A waveguide of width 4 with three bulges

x | 0 | 3 | 5 | 7 | 10 | 16 | 20 | 22 | 24
ceiling | 4 | 5 | 3 | 3 | 6 | 3 | 5 | 5 | 4
floor | 0 | 0 | 0 | 0 | 0 | 0 | 0 | 0 | 0

Two hard walls run straight between these heights, and level beyond them. Bound the eigenvalues λₙ of −∇² below the continuum.

Bounds are rounded outwards (lower ones down, upper ones up), and all levels with the potential V are rounded down. Gaps and percentages come from the printed numbers, and those over 300% keep two significant digits.

The continuum's edge is π²/16 = 0.6168503. A cross-section of width w costs at least V = π²/w², so the lowest level of −f″ + Vf is a lower bound. Trial states f(x) times the local transverse ground state instead see W = V + (π²(a² + ab + b²)/3 + (a − b)²/4)/w², where a and b are the floor's and ceiling's slopes. So every level of −f″ + Wf is an upper bound (Born–Huang).

x | w | a, b | Ww²
0 to 3 | 4 to 5 | 0, 1/3 | 28π²/27 + 1/36 = 10.26
3 to 5 | 5 to 3 | 0, −1 | 4π²/3 + 1/4 = 13.41
5 to 7 | 3 | 0, 0 | π² = 9.870
7 to 10 | 3 to 6 | 0, 1 | 4π²/3 + 1/4 = 13.41
10 to 16 | 6 to 3 | 0, −1/2 | 13π²/12 + 1/16 = 10.75
16 to 20 | 3 to 5 | 0, 1/2 | 13π²/12 + 1/16 = 10.75
20 to 22 | 5 | 0, 0 | π² = 9.870
22 to 24 | 5 to 4 | 0, −1/2 | 13π²/12 + 1/16 = 10.75

At the energy edge − κ², the solution that decays on the left starts with f′/f = κ. By Sturm, a level lies lower exactly if f has a node or ends with f′/f < −κ. In unit steps, integrate with each step's least V at κ = 0.42, and with its largest W at κ = 0.18. The integration carries unrounded values.

to x | w there | least V | f′/f | largest W | f′/f
1 | 13/3 | 0.526 | 0.357 | 0.641 | 0.201
2 | 14/3 | 0.453 | 0.273 | 0.547 | 0.135
3 | 5 | 0.395 | 0.177 | 0.471 | 0.015
4 | 4 | 0.395 | 0.111 | 0.838 | 0.246
5 | 3 | 0.617 | 0.251 | 1.490 | 0.798
6 | 3 | 1.097 | 0.657 | 1.097 | 0.734
7 | 3 | 1.097 | 0.777 | 1.097 | 0.720
8 | 4 | 0.617 | 0.544 | 1.490 | 0.913
9 | 5 | 0.395 | 0.321 | 0.838 | 0.622
10 | 6 | 0.274 | 0.108 | 0.536 | 0.351
11 | 11/2 | 0.274 | −0.061 | 0.356 | 0.075
12 | 5 | 0.326 | −0.192 | 0.430 | −0.082
13 | 9/2 | 0.395 | −0.297 | 0.531 | −0.148
14 | 4 | 0.487 | −0.354 | 0.672 | −0.074
15 | 7/2 | 0.617 | −0.281 | 0.878 | 0.208
16 | 3 | 0.806 | 0.061 | 1.195 | 0.612
17 | 7/2 | 0.806 | 0.367 | 1.195 | 0.743
18 | 4 | 0.617 | 0.396 | 0.878 | 0.602
19 | 9/2 | 0.487 | 0.318 | 0.672 | 0.434
20 | 5 | 0.395 | 0.206 | 0.531 | 0.263
21 | 5 | 0.395 | 0.132 | 0.395 | 0.047
22 | 5 | 0.395 | 0.075 | 0.395 | −0.148
23 | 9/2 | 0.395 | 0.027 | 0.531 | −0.238
24 | 4 | 0.487 | 0.071 | 0.672 | −0.199

The first ends above −0.42 with no node, so no level is below 0.4404. The second ends below −0.18, so λ₁ ≤ 0.5845. These and finer steps give these levels, where with V only the first is a bound:

step | levels with V | with W
1 | 0.4462, 0.5056, 0.5716 | 0.5830
1/4 | 0.4800, 0.5241, 0.5964 | 0.5581, 0.5749
1/32 | 0.4914, 0.5300, 0.6031 | 0.5508, 0.5621

Cutting off a lead 1.5 widths down with a Robin wall of coefficient κ leaves a tail that costs at least its threshold minus κ². So λₙ is at least the smaller of that and the cut region's n-th level, which finite elements bound by Lehmann–Goerisch. The same functions, with tails that decay at the rate κ, give upper bounds. Binding is the edge minus the upper bound.

n | κ | lower | upper | binding/edge | gap/binding
1 | 0.2858 | 0.535113 | 0.535115 | 13.3% | 0.0024%
2 | 0.2627 | 0.547813 | 0.547816 | 11.2% | 0.0043%
3 | 0.03308 | 0.6157508 | 0.6157545 | 0.18% | 0.34%

Neumann cuts at x = 0 and 24 leave level 4 at or above 0.8436, so exactly three levels lie below the edge. Of the binding energies of the first three, in steps of 1/32, V gives 153%, 126% and 1300%, and W gives 81%, 79% and nothing.